A stack of three layers of electrons

Fermions with the Coulomb interaction fill parallel planes, each with density 1/(πr_s²) and a neutralizing background in that plane, with no tunnelling. In Hartree units, we bound the ground-state energy per particle, ε, for d = 15, 40 and 80.

Layer | Height z | Charge | r_s | Flavours | Principal masses
1 | 0 | −1 | 30 | 2 | 1, 4
2 | d | −1 | 30 | 2 | 1, 2
3 | 3d | −1 | 30 | 2 | 1, 4

Bounds on ε are rounded outwards (lower ones down, upper ones up). Gaps and the trial's gain come from the printed numbers.

A layer with ν flavours has kinetic energy at least t = 1/(ν m r_s²), and its Fermi sea has the exchange energy −8/(3π√ν r_s), with m the masses' geometric mean and exchange reduced by the ellipse. From above, each layer is independently a sea, a polarized sea or a crystal (a polarized determinant of Gaussians on a triangular lattice). Let x be its share of the particles.

Layer | Share x | t | Exchange | Best state | Kinetic | Potential
1 | 1/3 | 0.000278 | −0.0194 | crystal | 0.00228 | −0.03470
2 | 1/3 | 0.000393 | −0.0199 | crystal | 0.00273 | −0.03470
3 | 1/3 | 0.000278 | −0.0194 | crystal | 0.00228 | −0.03470
So Σxt = 0.00032 and ε ≤ −0.0322.

From below (Onsager, Lieb–Narnhofer), smear each charge of layer i, and its background, over a ball of radius Rᵢ, and let zᵢⱼ be the layers' distances. By Newton's theorem that can only lower repulsion. The smeared energy is positive, once the self-energies 3x/(5R) are added. A sheet's potential is −2πn|z|, so unsmearing the backgrounds costs xᵢ⟨|zᵢⱼ + h − h′| − zᵢⱼ⟩/r_s,j² for each ordered pair of layers, h and h′ being heights in their balls. Within a layer that's 18xR/(35r_s²). For hollow shells 3/5 and 18/35 become 1/2 and 2/3.

d = 15 | 1 | 2 | 3
R | 25 | 24 | 29
R/r_s | 0.83 | 0.80 | 0.97
self-energy | 0.00800 | 0.00833 | 0.00690
own background | 0.00476 | 0.00457 | 0.00552
The overlap 1–2 (25 + 24 > 15) costs 0.00204 and 2–3 (24 + 29 > 30) costs 0.00027. The remaining overlap 1–3 costs less than 0.00001. So ε ≥ 0.00032 − 0.02323 − 0.01485 − 0.00232, which certifies −0.0401.

d = 40 | 1 | 2 | 3
R | 31 | 31 | 32
R/r_s | 1.0 | 1.0 | 1.1
self-energy | 0.00645 | 0.00645 | 0.00625
own background | 0.00590 | 0.00590 | 0.00610
The overlap 1–2 (31 + 31 > 40) costs 0.00012. So ε ≥ 0.00032 − 0.01915 − 0.01790 − 0.00012, which certifies −0.0369.

d = 80 | 1 | 2 | 3
R | 32 | 32 | 32
R/r_s | 1.1 | 1.1 | 1.1
self-energy | 0.00625 | 0.00625 | 0.00625
own background | 0.00610 | 0.00610 | 0.00610
No two layers' balls overlap. So ε ≥ 0.00032 − 0.01875 − 0.01830, which certifies −0.0368.

ε ≥ | d = 15 | d = 40 | d = 80
equal shells | −0.0421 (R = 21) | −0.0384 (R = 25) | −0.0382 (R = 26)
unequal shells | −0.0419 | −0.0383 | −0.0382
unequal balls | −0.0401 | −0.0369 | −0.0368
best gap/0.0325, the trial's gain over Σxt | 24% | 14% | 14%